A quantum dot of twelve unit cubes in three layers

Layer 1:
· · · ·
· A · ·
B C D ·

Layer 2:
· E · ·
· F G ·
· H I J

Layer 3:
· · · ·
· · K ·
· L · ·

Layers are stacked along z, with x to the right and y up the page. Bound the lowest eigenvalue λ of the continuum −∇² in the union of A to L, with ψ = 0 on its surface. Is the seven-point finite-difference eigenvalue a bound here?

Bounds are rounded outwards (lower ones down, upper ones up). Gaps come from the printed bounds.

Enlarging the dot lowers λ, so the enclosing 4×3×3 box gives λ ≥ π²(1/16 + 1/9 + 1/9) ≥ 2.810. The ball of the same volume 12, with a radius just under 1.4203, lies lower too (Faber–Krahn), so λ ≥ π²/1.4203² ≥ 4.892. Along a wall-to-wall chord of length ℓ, the kinetic energy is at least π²/ℓ² per unit probability. Summed over the axis-parallel chords through a point, 1/ℓ² is 1/9 + 1/9 + 1/9 = 1/3 in H; 1/9 + 1/9 + 1/4 = 17/36 in C; 1/9 + 1/4 + 1/4 = 11/18 in F and I; 1/4 + 1/4 + 1/4 = 3/4 in G; 1/9 + 1/4 + 1 = 49/36 in D; 1/4 + 1/4 + 1 = 3/2 in A; and no less in B, E, J, K and L. So λ ≥ π²/3 ≥ 3.289.

A plane section, which costs at least its own lowest level (certified separately), can replace two of the chords. Each cube then pays for its section and for the chord normal to it.

normal | sections and their lower bounds | a cheapest cube | λ ≥
x | ACEFHL 4.47; DGIK 8.58; B, J 19.73 | C: 4.47 + π²/9 | 5.56
y | BCDHIJL 4.29; AFGK 8.58; E 19.73 | H: 4.29 + π²/9 | 5.38
z | EFGHIJ 4.48; ABCD 8.10; K, L 19.73 | H: 4.48 + π²/9 | 5.57

The inscribed 1×2×2 box ACFH gives λ ≤ 3π²/2 ≤ 14.81. A better trial state mixes the normalized ground states of four boxes, each extended by zero: u₁ on ACFH (1×2×2, level 14.81), u₂ on CDHI (2×1×2, level 14.81), u₃ on FGHI (2×2×1, level 14.81) and u₄ on EFH (1×3×1, level 20.84). Where they overlap, (∫uᵢuⱼ, ∫∇uᵢ·∇uⱼ) is (0.360, 2.67) for u₁u₂, u₁u₃ and u₂u₃; (0.487, 6.53) for u₁u₄ and u₃u₄; (0.130, 0.778) for u₂u₄. These are rounded to the safe side, and ψ = 10u₁ + 10u₂ + 10u₃ − u₄ has ∫ψ² ≥ 494.92 and ∫|∇ψ|² ≤ 5789.08, so λ ≤ 11.70.

Hersch's method gives each shared face its own number p, and adds p∫ψ² over that face to the energy on one side and −p∫ψ² on the other, which changes nothing in total. Each cube then separates into intervals with these Robin coefficients at their ends (∞ at walls), and λ is at least the lowest cube's level. The table gives each interval's two coefficients and its ground state, with rounded constants and coordinates measured within the cube, and adds up the exact levels, each rounded down.

cube | x ends: ground state | y | z | level ≥
A | (∞, ∞): sin(πx) | (−1.1, ∞): sinh(0.553(1−y)) | (∞, −1.3): sinh(0.978z) | 9.86 − 0.31 − 0.96 = 8.59
B | (∞, −3.3): sinh(3.29x) | (∞, ∞): sin(πy) | (∞, ∞): sin(πz) | −10.83 + 9.86 + 9.86 = 8.89
C | (3.3, 0.8): sin(1.59x + 0.45) | (∞, 1.1): sin(2.06y) | (∞, −0.3): sin(1.35z) | 2.52 + 4.24 + 1.82 = 8.58
D | (−0.8, ∞): sin(0.759(1−x)) | (∞, ∞): sin(πy) | (∞, −1.5): sinh(1.29z) | 0.57 + 9.86 − 1.66 = 8.77
E | (∞, ∞): sin(πx) | (−3.3, ∞): sinh(3.29(1−y)) | (∞, ∞): sin(πz) | 9.86 − 10.83 + 9.86 = 8.89
F | (∞, 0.6): sin(1.88x) | (−0.5, 3.3): sin(0.764(1−y) + 0.23) | (1.3, ∞): sin(2.12(1−z)) | 3.53 + 0.58 + 4.49 = 8.60
G | (−0.6, ∞): sin(1.05(1−x)) | (−0.5, ∞): sin(1.17(1−y)) | (∞, 3.3): sin(2.49z) | 1.10 + 1.35 + 6.22 = 8.67
H | (∞, 0.5): sin(1.84x) | (∞, 0.5): sin(1.84y) | (0.3, 3.3): sin(1.39(1−z) + 0.40) | 3.37 + 3.37 + 1.92 = 8.66
I | (−0.5, 3.3): sin(0.764(1−x) + 0.23) | (∞, 0.5): sin(1.84y) | (1.5, ∞): sin(2.17(1−z)) | 0.58 + 3.37 + 4.72 = 8.67
J | (−3.3, ∞): sinh(3.29(1−x)) | (∞, ∞): sin(πy) | (∞, ∞): sin(πz) | −10.83 + 9.86 + 9.86 = 8.89
K | (∞, ∞): sin(πx) | (∞, ∞): sin(πy) | (−3.3, ∞): sinh(3.29(1−z)) | 9.86 + 9.86 − 10.83 = 8.89
L | (∞, ∞): sin(πx) | (∞, ∞): sin(πy) | (−3.3, ∞): sinh(3.29(1−z)) | 9.86 + 9.86 − 10.83 = 8.89

Hence λ ≥ 8.58, set by C, which beats the planes' 5.57. Subdividing tightens this. Each row below uses the optimal p on its grid for the lower bound, and Rayleigh–Ritz with piecewise triquadratic functions for the upper one. Graded parts grow as 1:3:5 from both ends.

parts per side | numbers p | functions | lower | upper | gap/upper | time
1 | 14 | 29 | 8.66 | 10.31 | 16% | 10 ms
2 equal | 200 | 459 | 9.07 | 10.02 | 9.5% | 50 ms
4 equal | 1952 | 4823 | 9.44 | 9.91 | 4.7% | 0.5 s
4 graded | 1952 | 4823 | 9.56 | 9.88 | 3.2% | 0.6 s
6 graded | 6984 | 17699 | 9.69 | 9.86 | 1.7% | 3.7 s

On a box, the seven-point Laplacian always underestimates λ. On this region it gives, in floating point:

spacing | inner points | eigenvalue | verdict
1/2 | 29 | 10.23 | too high
1/3 | 158 | 10.29 | too high
1/4 | 459 | 10.23 | too high
1/6 | 1865 | 10.11 | too high
1/8 | 4823 | 10.04 | too high

So it is not a lower bound here.